Ising model on the trellis lattice, with J₁, J₂, J₂′, J₅ and J₆

The infinite trellis lattice has sites (0,0), (0,1), repeated with periods (2,0) and (1,2), with metric R² = x² + 3y². Each site has a spin σ = ±1, and H = Σ J σᵢσⱼ, counting each pair once, with couplings labelled by symmetry class.

class | R² | example | pairs per site
1 | 3 | (0,0) to (0,1) | 1/2
2 | 4 | (1,−1) to (0,0) | 1
2′ | 4 | (0,0) to (2,0) | 1
5 | 13 | (0,0) to (1,2) | 2
6 | 16 | (0,0) to (4,0) | 1

Bound the ground-state energy per site, E₀, for (J₁, J₂, J₂′, J₅, J₆) = (6, −5, 6, −5, 1), (3, 1, −1, 1, 1), (−5, 3, 1, 2, 2), (−6, 1, −3, −1, 2) and (−3, −1, 1, 1, −1).

With spatial averages C = ⟨σᵢσⱼ⟩, the energy per site is E = (1/2)J₁C₁ + J₂C₂ + J₂′C₂′ + 2J₅C₅ + J₆C₆. An inequality that holds in every state of a small cluster can be averaged over all the cluster's symmetry images. That makes it a linear constraint on these moments in any configuration, periodic or not. Below, a, b, c, … are the values on a cluster's sites, in order, and brackets give the classes of their pairs. Each step adds a constraint that the last optimum violates, and minimizes E again. The steps were picked from a wider search, with the final certificate known.

For (6, −5, 6, −5, 1), E = 3C₁ − 5C₂ + 6C₂′ − 10C₅ + C₆. Term by term, E ≥ −25 at the moments (C₁, C₂, C₂′, C₅, C₆) = (−1, 1, −1, 1, −1).
On the triangle a (1,−2), b (0,0), c (2,0) [bc in class 2′; ab, ac in 5], ⟨(b+c−a)²⟩ = 3 + 2C₂′ − 4C₅ ≥ 1, as the sum is odd, so L₁ = 1 + C₂′ − 2C₅ ≥ 0. It was −2 at the last optimum; now linear programming gives E ≥ −15 at (−1, 1, −1, 0, −1).
On the triangle a (0,0), b (0,1), c (1,2) [ab in 1; bc in 2; ac in 5], (a+b−c)² ≥ 1 gives L₂ = 1 + C₁ − C₂ − C₅ ≥ 0. It was −1; now E ≥ −12 at (0, 1, −1, 0, −1).
On (1,−1), (0,0), (2,0) [ab, ac in 2; bc in 2′], (b+c−a)² ≥ 1 gives L₃ = 1 − 2C₂ + C₂′ ≥ 0. It was −2; now E ≥ −10 at (−1, 0, −1, 0, −1).
On (−2,0), (0,0), (2,0) [ab, bc in 2′; ac in 6], (a+b+c)² ≥ 1 gives L₄ = 1 + 2C₂′ + C₆ ≥ 0. It was −2; now E ≥ −17/2 at (0, 1/2, 0, 1/2, −1).
The certificate is E + 17/2 = (7/2)L₁ + 3L₂ + L₃ + (3/4)L₄ + (1/4)(1 + C₆), in which no term is negative. From above, a search of periodic cells suggests σ = −1 only where 2x − y ≡ 0, 3, 4, 7 mod 16 (8-site cell). Per cell 2 of 4, 2 of 8, 4 of 8, 4 of 16 and 8 of 8 pairs are antiparallel, which matches the optimum, so E₀ = −17/2.
Relative to the ordering energy (a uniformly random configuration’s energy minus this one’s), 17/2, the gap went 194%, 76%, 41%, 18%, 0, and dropping one constraint reopens it to 76% (L₁), 53% (L₂), 18% (L₃) or 18% (L₄). As C₂ = 1/2 − (1/2)L₃ + (1/4)L₄ − (1/4)(1 + C₆), any configuration within ε of E₀ has 1/2 − ε ≤ C₂ ≤ 1/2 + (1/3)ε.

For (3, 1, −1, 1, 1), E = (3/2)C₁ + C₂ − C₂′ + 2C₅ + C₆. With L₁ to L₄, E ≥ −13/2 at (−1, −1, 1, −1, −1).
On the sites of L₂, (a+b+c)² ≥ 1 gives L₅ = 1 + C₁ + C₂ + C₅ ≥ 0. It was −2; now E ≥ −9/2 at (−1, 1, 1, −1, −1).
On the sites of L₄, (a−b+c)² ≥ 1 gives L₆ = 1 − 2C₂′ + C₆ ≥ 0. It was −2; now E ≥ −13/4 at (−1/2, 1/2, 0, −1, −1).
On the sites of L₁, (a+b+c)² ≥ 1 gives L₇ = 1 + C₂′ + 2C₅ ≥ 0. It was −1; now E ≥ −3 at (−1, 1/2, 0, −1/2, −1).
The certificate is E + 3 = (1/4)L₃ + (3/2)L₅ + (3/4)L₆ + (1/4)L₇ + (1/4)(1 + C₆). Take σ = −1 only where 2x − 3y ≡ 0, 1, 5, 12 mod 16 (8-site cell). Per cell 4 of 4, 2 of 8, 4 of 8, 12 of 16 and 8 of 8 pairs are antiparallel, which matches the optimum, so E₀ = −3.
Relative to the ordering energy, 3, the gap went 117%, 50%, 8.3%, 0, and dropping one constraint reopens it to 50% (L₅), 50% (L₆) or 8.3% (L₇). Dropping just L₃ costs nothing. For general couplings the multipliers are (J₁ − 2J₂)/4 on L₃, J₁/2 on L₅, (2J₅ − J₂ − 2J₂′)/4 on L₆, (4J₅ − J₁)/4 on L₇ and (J₂ + 2J₂′ − 2J₅ + 4J₆)/4 on (1 + C₆). Varying J₅ alone, the proof holds for 3/4 ≤ J₅ ≤ 3/2. Above 3/2 the structure is beaten by σ = −1 only where x + y ≡ 0 mod 2 (4-site cell), with moments (−1, 1, 1, −1, 1).

For (−5, 3, 1, 2, 2), E = −(5/2)C₁ + 3C₂ + C₂′ + 4C₅ + 2C₆. With L₁ to L₇, E ≥ −19/2 at (1, −1, 0, −1/2, −1).
On the sites of L₃, (a+b+c)² ≥ 1 gives L₈ = 1 + 2C₂ + C₂′ ≥ 0. It was −1; now E ≥ −8 at (1, −1/2, 0, −1/2, −1).
The certificate is E + 8 = (5/4)L₆ + 2L₇ + (3/2)L₈ + (5/2)(1 − C₁) + (3/4)(1 + C₆). Take σ = −1 only where 2x − 3y ≡ 0, 1, 4, 13 mod 16 (8-site cell). Per cell 0 of 4, 6 of 8, 4 of 8, 12 of 16 and 8 of 8 pairs are antiparallel, which matches the optimum, so E₀ = −8.
Relative to the ordering energy, 8, the gap went 19%, 0, and dropping one constraint reopens it to 31% (L₆), 25% (L₇) or 19% (L₈). The simpler choice of σ = −1 only where x ≡ 0 mod 2 (4-site cell) has moments (1, −1, 1, −1, 1), so the certificate's nonzero term is 1 + C₆ = 2, and it lies (3/4)·2 = 3/2 above the lower bound.

For (−6, 1, −3, −1, 2), E = −3C₁ + C₂ − 3C₂′ − 2C₅ + 2C₆. With L₁ to L₈, E ≥ −7 at (1, −1, 1, 1, 1).
On the sites of L₂, (b+c−a)² ≥ 1 gives L₉ = 1 − C₁ + C₂ − C₅ ≥ 0. It was −2; now E ≥ −11/2 at (1, 1/2, 0, 1/2, −1).
The certificate is E + 11/2 = (1/2)L₁ + (7/4)L₆ + L₉ + 2(1 − C₁) + (1/4)(1 + C₆). Take σ = −1 only where 2x − y ≡ 0, 3, 4, 15 mod 16 (8-site cell). Per cell 0 of 4, 2 of 8, 4 of 8, 4 of 16 and 8 of 8 pairs are antiparallel, which matches the optimum, so E₀ = −11/2.
Relative to the ordering energy, 11/2, the gap went 27%, 0, and dropping one constraint reopens it to 64% (L₆) or 27% (L₉). Dropping just L₁ costs nothing. For general couplings the multipliers are (−J₂ − 2J₅)/2 on L₁, (−J₂ − 2J₂′ − 2J₅)/4 on L₆, J₂ on L₉, (−J₁ − 2J₂)/2 on (1 − C₁) and (J₂ + 2J₂′ + 2J₅ + 4J₆)/4 on (1 + C₆). Varying J₂ alone, the proof holds for 0 ≤ J₂ ≤ 2. Below 0 the structure is beaten by σ = +1 everywhere, with moments (1, 1, 1, 1, 1). Above 2 it is beaten by σ = −1 only where 2x − 3y ≡ 0, 1, 4, 13 mod 16 (8-site cell), with moments (1, −1/2, 0, −1/2, −1).

For (−3, −1, 1, 1, −1), E = −(3/2)C₁ − C₂ + C₂′ + 2C₅ − C₆. With L₁ to L₉, E ≥ −9/2 at (1, 1, 1, −1, 1).
On the sites of L₂, (a−b+c)² ≥ 1 gives L₁₀ = 1 − C₁ − C₂ + C₅ ≥ 0. It was −2; now E ≥ −7/2 at (1, 0, −1, 0, 1).
The certificate is E + 7/2 = (1/4)L₃ + (3/4)L₇ + (1/2)L₁₀ + (1 − C₁) + (1 − C₆). Take σ = −1 only where 2x − y ≡ 0, 7 mod 8 (4-site cell). Per cell 0 of 2, 2 of 4, 4 of 4, 4 of 8 and 0 of 4 pairs are antiparallel, which matches the optimum, so E₀ = −7/2.
Relative to the ordering energy, 7/2, the gap went 29%, 0, and dropping one constraint reopens it to 14% (L₇) or 29% (L₁₀). Dropping just L₃ costs nothing. As C₂′ = −1 + (1/2)L₃ + (1/2)L₇ − L₁₀ + (1 − C₁), and C₂′ ≥ −1 always, any configuration within ε of E₀ has −1 ≤ C₂′ ≤ −1 + 2ε.

The searches whose results were kept took 0.5 s.